Quantum free energy of a curved valley at T = 1

With ħ and Boltzmann's constant 1, H = (p_x² + p_y²)/2 + V on the whole plane, and V = 2x² + y² + (1/8)(x² − 2y)². Bound F = −T ln Z, where Z = tr e^(−H/T).

Bounds are rounded outwards (lower ones down, upper ones up), and the gaps between them come from the printed numbers, unless stated otherwise.

Expanded, V = (1/8)x⁴ − (1/2)x²y + 2x² + (3/2)y².

Take a Gaussian state centred at (0, 1/10) with covariances [3/10, 0; 0, 2/5] in position and [7/5, 0; 0, 6/5] in momentum. By Wick, ⟨x⁴⟩ = 27/100, ⟨x²y⟩ = 3/100, ⟨x²⟩ = 3/10 and ⟨y²⟩ = 41/100, so ⟨H⟩ = 13/10 + 27/800 − 3/200 + 3/5 + 123/200 = 2027/800. The covariances' product has eigenvalues (n + ½)² = 21/50, 12/25, and those Bose occupations give the entropy S = Σ[(n + 1)ln(n + 1) − n ln n] ≈ 0.9691. Any state has ⟨H⟩ − TS ≥ F (Gibbs–Bogoliubov), so F ≤ 1.5647.

Oscillator states |n,m⟩ of frequencies 2 and 5/3 have ⟨H⟩ = (3/64)n² + (131/64)n + (26/15)m + 3629/1920, whose lowest values are 1.890, 3.623, 3.984, 5.357, 5.717, 6.171. By Peierls's inequality their Boltzmann factors sum to at most Z, so all those with n, m ≤ 17 together give F ≤ 1.5659.

From below, V = 2x² + y² + P with P = (1/8)(x² − 2y)² ≥ 0. Dropping P lowers every level, and leaves a harmonic well with floor 0 and ω² = 2, 4. The floor plus Σ T ln(2 sinh(ω/2T)), about 0.42856 + 0.85459, gives F ≥ 1.2831.

Golden–Thompson, tr e^(A+B) ≤ tr e^A e^B, puts F above its classical value: Z ≤ (T/2π) ∫e^(−V/T). The first factor is 0.159155, and interval arithmetic puts the integral at most 1.7879, so F ≥ 1.2568.

Jensen's inequality for paths about their centroid (Feynman–Hibbs) smears V with variance 1/(12T) = 1/12 into (1/8)x⁴ − (1/2)x²y + (33/16)x² + (3/2)y² − (1/24)y + 113/384. The same formula then bounds Z from below, with an integral of at least 1.3151, so F ≤ 1.5640.

Another split, picked for its gap in a larger basis, is V = (9/4)x² + y² − (1/2)y − 1/8 + P with P = (1/8)(x² − 2y − 1)². Now keep P, and let Π project on the harmonic well's states of few quanta. The levels of ΠHΠ bound F from above. Replacing P by the smaller PΠ(ΠPΠ)⁻¹ΠP (Bazley–Fox) bounds it from below, and changes only finitely many harmonic levels, so the rest sum exactly. Gaps are relative to the estimated mean energy above V's minimum, Δ ≈ 2.55.
quanta | states | F ≥ | F ≤ | gap/Δ | time
1 | 3 | 1.505 | 1.657 | 6.0% | <0.01 s
2 | 6 | 1.539 | 1.584 | 1.8% | <0.01 s
4 | 15 | 1.5529 | 1.5572 | 0.17% | <0.01 s
6 | 28 | 1.55419 | 1.55456 | 0.015% | <0.01 s
8 | 45 | 1.554298 | 1.554330 | 0.0013% | <0.01 s
12 | 91 | 1.5543074 | 1.5543077 | 1.2×10⁻⁵% | 0.02 s
With 15 states the first levels lie in [1.8845, 1.8846], [3.6117, 3.6126], [3.9499, 3.9509], [5.33, 5.37], [5.66, 5.69], [6.08, 6.10]. With the first split, 45 states would leave an unrounded gap of 0.0013% of Δ.

These are the bounds on F over a range of temperatures, with each simple method's parameters chosen anew.
T | harmonic: F ≥ | classical: F ≥ | 91 states | Gaussian: F ≤ | Peierls: F ≤ | Hibbs: F ≤
2 | −0.551 | −0.234 | [−0.076, −0.075] | −0.048 | −0.048 | −0.074
1 | 1.283 | 1.256 | [1.554, 1.555] | 1.565 | 1.566 | 1.564
1/2 | 1.671 | 1.318 | [1.860, 1.861] | 1.866 | 1.866 | 1.924
1/4 | 1.709 | 1.004 | [1.884, 1.885] | 1.888 | 1.887 | 2.222